The second gap of the optical superlattice 2 cos 2x + 4 cos 4x + 3 cos 8x

An atom on the infinite line has H = −d²/dx² + V with V = 2 cos 2x + 4 cos 4x + 3 cos 8x, of period π, in recoil units. Bound the gap between bands 2 and 3.

Bounds are rounded outwards (lower ones down, upper ones up). Percentages, and bounds on the gap for this V, come from the printed numbers.

V is even, so by Floquet theory gap n lies between the levels aₙ and bₙ that grow out of cos nx and sin nx. Here they are a₂ and b₂, of period π. Subdividing the period proves V ≥ v = −4.86, against −9 from the amplitudes alone.

a₂ is the second level among 1, cos 2x, cos 4x, …, where
V × 1 = 2 cos 2x + 4 cos 4x + 3 cos 8x
V cos 2x = 1 + 2 cos 2x + cos 4x + 3.5 cos 6x + 1.5 cos 10x
V cos 4x = 2 + cos 2x + 1.5 cos 4x + cos 6x + 2 cos 8x + 1.5 cos 12x
Twice the mean of f(H − E)g, for f and g up to cos 4x, is the matrix

  [−2E, 2, 4]
  [2, 6 − E, 1]
  [4, 1, 17.5 − E]

At E = 6.12 its pivots in Gaussian elimination (exact in sign) are −12.2, 0.207 and −0.535. As two are negative, min–max gives a₂ < 6.12. On the omitted waves H − E ≥ q² + v − E, where q ≥ 6 is the wave number. So the Schur complement is at least the matrix minus Σ uuᵀ/(q² + v − E), with u each wave's column of couplings. For the lower bound take E = 5.66:

omitted | u | denominator
cos 6x | (0, 3.5, 1) | 36 − 4.86 − 5.66 = 25.48
cos 8x | (3, 0, 2) | 64 − 4.86 − 5.66 = 53.48
cos 10x | (0, 1.5, 0) | 100 − 4.86 − 5.66 = 89.48
cos 12x | (0, 0, 1.5) | 144 − 4.86 − 5.66 = 133.48

The entries that change are
(1, 1): −11.32 − 9/53.48 ≈ −11.4882872
(1, 3): 4 − 6/53.48 ≈ 3.8878085
(2, 2): 0.34 − 12.25/25.48 − 2.25/89.48 ≈ −0.1659145
(2, 3): 1 − 3.5/25.48 ≈ 0.8626374
(3, 3): 11.84 − 1/25.48 − 4/53.48 − 2.25/133.48 ≈ 11.7091028

The pivots become −11.5, 0.182 and 0.0221. As only one is negative, a₂ ≥ 5.66.

b₂ is the lowest level among sin 2x, sin 4x, sin 6x, …, where
V sin 2x = −2 sin 2x + sin 4x + 0.5 sin 6x + 1.5 sin 10x
V sin 4x = sin 2x − 1.5 sin 4x + sin 6x + 2 sin 8x + 1.5 sin 12x
V sin 6x = 0.5 sin 2x + sin 4x + sin 8x + 2 sin 10x + 1.5 sin 14x
Up to sin 6x the matrix is

  [2 − E, 1, 0.5]
  [1, 14.5 − E, 1]
  [0.5, 1, 36 − E]

At E = 1.92 its pivots are 0.0800, 0.0800 and −314. As one is negative, b₂ < 1.92. For the lower bound take E = 1.89:

omitted | u | denominator
sin 8x | (0, 2, 1) | 64 − 4.86 − 1.89 = 57.25
sin 10x | (1.5, 0, 2) | 100 − 4.86 − 1.89 = 93.25
sin 12x | (0, 1.5, 0) | 144 − 4.86 − 1.89 = 137.25
sin 14x | (0, 0, 1.5) | 196 − 4.86 − 1.89 = 189.25

The entries that change are
(1, 1): 0.11 − 2.25/93.25 ≈ 0.085871
(1, 3): 0.5 − 3/93.25 ≈ 0.467828
(2, 2): 12.61 − 4/57.25 − 2.25/137.25 ≈ 12.523738
(2, 3): 1 − 2/57.25 ≈ 0.965066
(3, 3): 34.11 − 1/57.25 − 4/93.25 − 2.25/189.25 ≈ 34.037748

The pivots become 0.0859, 0.878 and 8.61. As none is negative, b₂ ≥ 1.89.

So 3.74 ≤ a₂ − b₂ ≤ 4.23. With other numbers of waves in each sector:

waves | b₂ | a₂ | uncertainty/gap | time
2 | [1.889, 1.921] | [5.44, 6.32] | 24% | 3 ms
3 | [1.891, 1.916] | [5.66, 6.12] | 13% | 2 ms
4 | [1.891, 1.915] | [5.734, 5.753] | 1.1% | 2 ms
5 | [1.89259, 1.89273] | [5.734, 5.753] | 0.50% | 2 ms
6 | [1.892597, 1.892611] | [5.73551, 5.73598] | 0.013% | 2 ms
7 | [1.8925981, 1.8925999] | [5.73552, 5.73572] | 0.0053% | 2 ms
8 | [1.8925981, 1.8925998] | [5.7355279, 5.7355291] | 7.5×10⁻⁵% | 2 ms

The gap therefore lies in [3.8429281, 3.8429310].

Perturbatively, a₂ − b₂ is about twice the amplitude for scattering from wave number −2 to 2. Keeping only forward steps:
−2 → 0 → 2: 1×1/4 ≈ 0.250
−2 → 2: 2
Twice their sum is about 4.50, which is 1.17 times the true value.

Changing one amplitude:

amplitude of cos 8x | a₂ − b₂
−3 | [4.45, 4.46]
0 | [4.15, 4.16]
1.5 | [3.99, 4.00]
3 | [3.84, 3.85]
6 | [3.53, 3.54]
9 | [3.23, 3.24]